Extinction rate of a population with infection, drift and erosion

Each site of an infinite chain is empty (0) or holds a particle (1). Strings of adjacent sites change as follows:
1 → 0 at rate 1
10 → 11 and 01 → 11 at rate 0.25 each
01 → 10 at rate 0.5
10 → 00 and 01 → 00 at rate 1.5 each
Bound the gap α above the empty state: the supremum of the rates at which the mean particle number decays exponentially from every finite start.

Bounds are rounded outwards (lower ones down, upper ones up). Percentages come from the printed bounds.

Let [w] count the occurrences of a pattern w, with * for any site, and let a prime denote the expected rate of change. Empty sites can be eliminated, as in [10] = [1] − [11]. Then
[1]′ = −3.5[1] + 2.5[11]
[11]′ = 0.5[1] − 6[11] + [1*1] + 2.5[111]
[1*1]′ = [11] − 9[1*1] + 2.5[111] + [1**1] + 0.75[1*11] + 1.75[11*1]
[111]′ = 0.5[11] + 0.5[1*1] − 7.5[111] + 0.25[1*11] + 0.75[11*1] + 2.5[1111]

Lower bounds. These equations need not close. It is enough to find a combination F, at least a multiple of the particle number, with F′ ≤ −γF in every finite configuration; then α ≥ γ.
- F = [1] has F′ = −3.5[1] + 2.5[11]. On the configurations 1, 11, 101, 111, 1001, 1011, 1101, 1111, −F′/F is 3.50, 2.25, 3.50, 1.83, 3.50, 2.67, 2.67, 1.63. In general −F′ − F = 2.5[01] ≥ 0, so α ≥ 1.
- F = 4[1] + 5[11] has F′ = −11.5[1] − 20[11] + 5[1*1] + 12.5[111]. On the configurations 1, 11, 101, 111, 1001, 1011, 1101, 1111, −F′/F is 2.88, 3.31, 2.25, 2.59, 2.88, 2.91, 2.91, 2.29. In general −F′ − 1.55F = 0.05[1] + 0.25[01] + 5[001] + 17.5[011] ≥ 0, so α ≥ 1.55.
- F = 5[1] + 9[11] + 2[1*1] + 10[111] = 5[1] + 9[11] + 2[101] + 12[111] has F′ = −13[1] − 34.5[11] − 4[1*1] − 47.5[111] + 2[1**1] + 4[1*11] + 11[11*1] + 25[1111]. On the configurations 1, 11, 101, 111, 1001, 1011, 1101, 1111, −F′/F is 2.60, 3.18, 2.50, 3.54, 2.40, 2.75, 2.48, 3.05. In general −F′ − 2.16F = 0.07[1] + 0.13[001] + 0.77[111] + 2[0001] + 6[0011] + 1.81[0101] + 42[0111] + 11.19[1100] ≥ 0, so α ≥ 2.16.

Upper bounds. Ending the process once its particles span more than 3 sites only speeds the decay. The shapes 1, 11, 101, 111 then have the generator G = [[−4.5,0.5,0,0], [5,−6,0.5,0.5], [8,0.5,−10,0.5], [0,5,1,−7]]. The vector f = (8, 22, 13, 32) has −Gf = (25, 69.5, 39, 101) ≤ 3.16f, so α ≤ 3.16. Widths 2, 4, 6, 9, 12 with f optimized give 3.50, 3.022, 2.9782, 2.97542, 2.97539 (the last in 4 s).

An F with F′ ≥ −γF likewise gives α ≤ γ. Linear programs over the patterns up to each length, verified in integers, give:
length | α ≥ | α ≤ | seconds
1 | 1.00 | 3.50 | 0.2
2 | 1.56 | 3.073 | 0.2
3 | 2.19 | 2.990 | 0.2
4 | 2.70 | 2.9770 | 0.3
5 | 2.923 | 2.97552 | 0.3
6 | 2.9662 | 2.97540 | 0.5
8 | 2.97499 | 2.97540 | 12

So 2.97499 ≤ α ≤ 2.97539, a width of 0.013% of the upper bound. Counts of single sites reach 34% of the upper bound.